Two electrons and a fixed charge of −0.5 in a trap, lowest ³Pᵉ state: finding a lower bound with a short, complete proof

Electrons 1 and 2 move around a fixed centre of charge −0.5. Their distances from it are a and b, and from each other u, and ∇ acts on the coordinates of both. A harmonic trap of frequency 0.15 pulls both towards the centre. E is the lowest level with orbital angular momentum 1 and even parity. In atomic units
  H = −∇²/2 + V, with V = 1/(2a) + 1/(2b) + 1/u + 9a²/800 + 9b²/800.
A large variational calculation gives a computed E, which guides the searches but is not used in the proofs. The task is to prove a lower bound without a basis set, and to find an upper bound.

The configurations are |a − b| ≤ u ≤ a + b. The cosines of the triangle's angles at 1, 2 and the centre are c₁ = (a² + u² − b²)/(2au), c₂ = (b² + u² − a²)/(2bu) and c = (a² + b² − u²)/(2ab). The Cartesian coordinates x₁, y₁, x₂, y₂ are measured from the centre. The lowest state with angular momentum 0 about the z axis is unique and has no nodes beyond those that its symmetry forces, so it is χ times a function of a, b and u that is symmetric in a and b, where χ = x₁y₂ − y₁x₂. As ∇²χ = 0, ∇²(χf) = χΔf, where Δf = ∇²f + 2∇χ·∇f/χ. Then
  |∇a|² = 1, |∇b|² = 1, |∇u|² = 2, ∇a·∇b = 0, ∇a·∇u = c₁, ∇b·∇u = c₂, Δa = 4/a, Δb = 4/b, Δu = 8/u.

The local energy of φ = χ exp(−S) is
  W = Hφ/φ = V + ΔS/2 − |∇S|²/2.
For any state ψ of this form, integration by parts gives ⟨ψ|H − W|ψ⟩ = ∫|∇ψ − ψ∇φ/φ|²/2 ≥ 0, so E ≥ inf W (Barta's inequality). Here S must be finite inside the region. It may have cusps, but no kink across a surface, which would add a delta function to W. To be checked by hand, the proof must be short, so allow at most 65 terms in the numerator of W minus a constant, as one fraction in a, b and u. Limits are for ε → 0⁺. Proved bounds are rounded outwards.

A beam search adds simple terms to S one at a time, within that limit, with constants sized from the variational calculation. At each step it keeps up to three forms of S, judged by their gap to the computed E and the length of the numerator, and in all it tries about 90. The steps below retrace the winning form, and show in hindsight that all but the last fall short of the final bound. Each new term is compared with others that are picked afterwards, from those that do clearly worse, or from the best few of those that are too long for the search.

Start with S = α(a + b) + β(a² + b²), for which
  W = (4α + 1)/(2a) + (4α + 1)/(2b) + 1/u + 10β + 9a²/800 + 9b²/800 − (α + 2βa)²/2 − (α + 2βb)²/2.
A search over simple configurations finds a few that bound inf W from above.
  At a = 5, b = 3, u = 8 (in line on opposite sides of the centre), W is W₁ = −α² − 16αβ − 68β² + 16α/15 + 10β + 929/1200.
  At a = 9, b = 7, u = 8 (58° apart as seen from the centre), W is W₂ = −α² − 32αβ − 260β² + 32α/63 + 10β + 8641/5040.
So inf W ≤ 11W₁/12 + W₂/12 = −α² − 52αβ/3 − 84β² + 964α/945 + 10β + 64451/75600, which is concave. Whatever the coefficients, that is at most 1.151.

Some candidates for a term γf, with all the coefficients optimized (computed):
  f | terms in the numerator | best γ | inf W
  (a − b)²/(5 + a + b) | 53 | 0.031 | 1.135
  au + bu | 28 | no gain (meaning under about 1% of what is left to gain)
  u | 15 | −0.11 | 1.173
  ln(100 + a² + b²) | 34 | 0.62 | 1.137
  ln(50 + a² + b² + u²) | 61 | −0.83 | 1.168
  (b − u)/(5 + a) + (a − u)/(5 + b) | 168 | 0.51 | 1.179
Another candidate within the limit, ln(20 + a + b + u), does better at this step. But the winning form has f = u, for which Δf = 8/u, so that S = α(a + b) + β(a² + b²) + γu.
The optimum has α ≈ −0.0982, β ≈ 0.0750 and γ ≈ −0.106. To leave room to round the coefficients, aim for E ≥ 1.17. No short proof of that is found, nor of E ≥ 1.16, so settle for E ≥ 1.156. The best bound proved along the way is E ≥ 1.17, with S = −(a + b)/10 + 3(a² + b²)/40 − u/10, but its proof is not short enough to check by hand.

Round the coefficients to fractions one at a time, optimizing the rest again. Repeat with larger denominators, and keep the shortest proof found. With S = −(a + b)/10 + 3(a² + b²)/40 − 21u/200,
  ∂S/∂a = 3a/20 − 1/10
  ∂S/∂b = 3b/20 − 1/10
  ∂S/∂u = −21/200
  ΔS = −2/(5a) − 2/(5b) − 21/(25u) + 3/2
Multiply W − 1.156 by D = 40000abu, which is positive, one part at a time:
  D(V − 1.156) = 40000ab + 20000au + 20000bu − 46240abu + 450a³bu + 450ab³u
  DΔS/2 = −16800ab − 8000au − 8000bu + 30000abu
  D|∇S|²/2 = 50abu(3a − 2)² − 105b(3a − 2)(a² − b² + u²) + 50abu(3b − 2)² − 105a(3b − 2)(−a² + b² + u²) + 441abu
    = −210a³ + 210a²b + 210ab² + 841abu + 210au² − 210b³ + 210bu² − 600a²bu − 600ab²u − 630abu² + 450a³bu + 450ab³u
  N = D(W − 1.156) = 23200ab + 12000au + 12000bu + 210a³ − 210a²b − 210ab² − 17081abu − 210au² + 210b³ − 210bu² + 600a²bu + 600ab²u + 630abu²
W is lowest near a = 4.2, b = 4.2, u = 6.6, so try simple squares, including some that are small there, along with factors that can't be negative in any configuration, and choose among them by linear programming:
  N = 148bu(9 − 2a)² + 97au(21 − 5b)²/4 + 317ab(7 − u)² + 613ab(5 − u)²/2 + 13abu(a − b + u)/2 + 210a(a + b − u)(a − b + u) + 210b(a + b − u)(−a + b + u) + 9ab/2 + 5223au/4 + 12bu + 5abu/2 + 3a²bu/2 + ab²u/4
In the final forms, every term is a product of squares and of factors that are nonnegative in the allowed ranges, so W ≥ 1.156 everywhere, and E ≥ 1.156.

For an upper bound, try ψ = χP exp(−S), with S = α(a + b) + βu and P a polynomial. With the parameters optimized (computed), a constant polynomial gives 1.3152. Add up to three more terms, one at a time, for as long as each closes at least 5% of the gap to the computed E and leaves the working short.
For the first of them, six candidates are tried. The best, and a few of those that do clearly worse, would give:
  au + bu: 1.2706
  u²: 1.2835
  u: 1.2888
  (a − b)²: 1.2794
  ab: 1.2327
Keep ab.
The other five are tried for the next term, and are listed in the same way:
  a + b: 1.2309
  u²: 1.2327
  u: 1.2327
  au + bu: 1.2324
Keep a + b.
The other four are tried for the next term, and are listed in the same way:
  au + bu: 1.2285
  u: 1.2286
  (a − b)²: 1.2249
  u²: 1.2287
Keep (a − b)².

Take S = 5(a + b)/7 − u/11 and P = 52 + 3ab − 20(a + b) + 2(a − b)². By the variational principle E ≤ ⟨WP² + |∇P|²/2⟩/⟨P²⟩, where ⟨X⟩ is the mean of X with weight |χ|² exp(−2S). Here
  W = V + ΔS/2 − |∇S|²/2 = 27/(14a) + 27/(14b) + 7/(11u) − 3074/5929 + 5c₁/77 + 5c₂/77 + 9a²/800 + 9b²/800
  P² = 2704 − 2080a − 2080b + 608a² + 696ab + 608b² − 80a³ − 40a²b − 40ab² − 80b³ + 4a⁴ − 4a³b + 9a²b² − 4ab³ + 4b⁴
  |∇P|²/2 = 400 − 60a − 60b + 17a²/2 − 8ab + 17b²/2
Put a = q + v, b = q + w and u = v + w. The volume element times |χ|² is proportional to qvw(q + v)(q + v + w)(q + w)(v + w), with q from 0 to ∞, v from 0 to ∞ and w from 0 to ∞. Every integrand is then a polynomial times an exponential, and ∫qⁿ exp(−kq) = n!/kⁿ⁺¹.
With the exact means, ⟨P²⟩ ≈ 2408.56 and ⟨WP² + |∇P|²/2⟩ ≈ 2953.33, which proves E ≤ 1.2262.

Together, 1.156 ≤ E ≤ 1.2262, a window of 0.0702.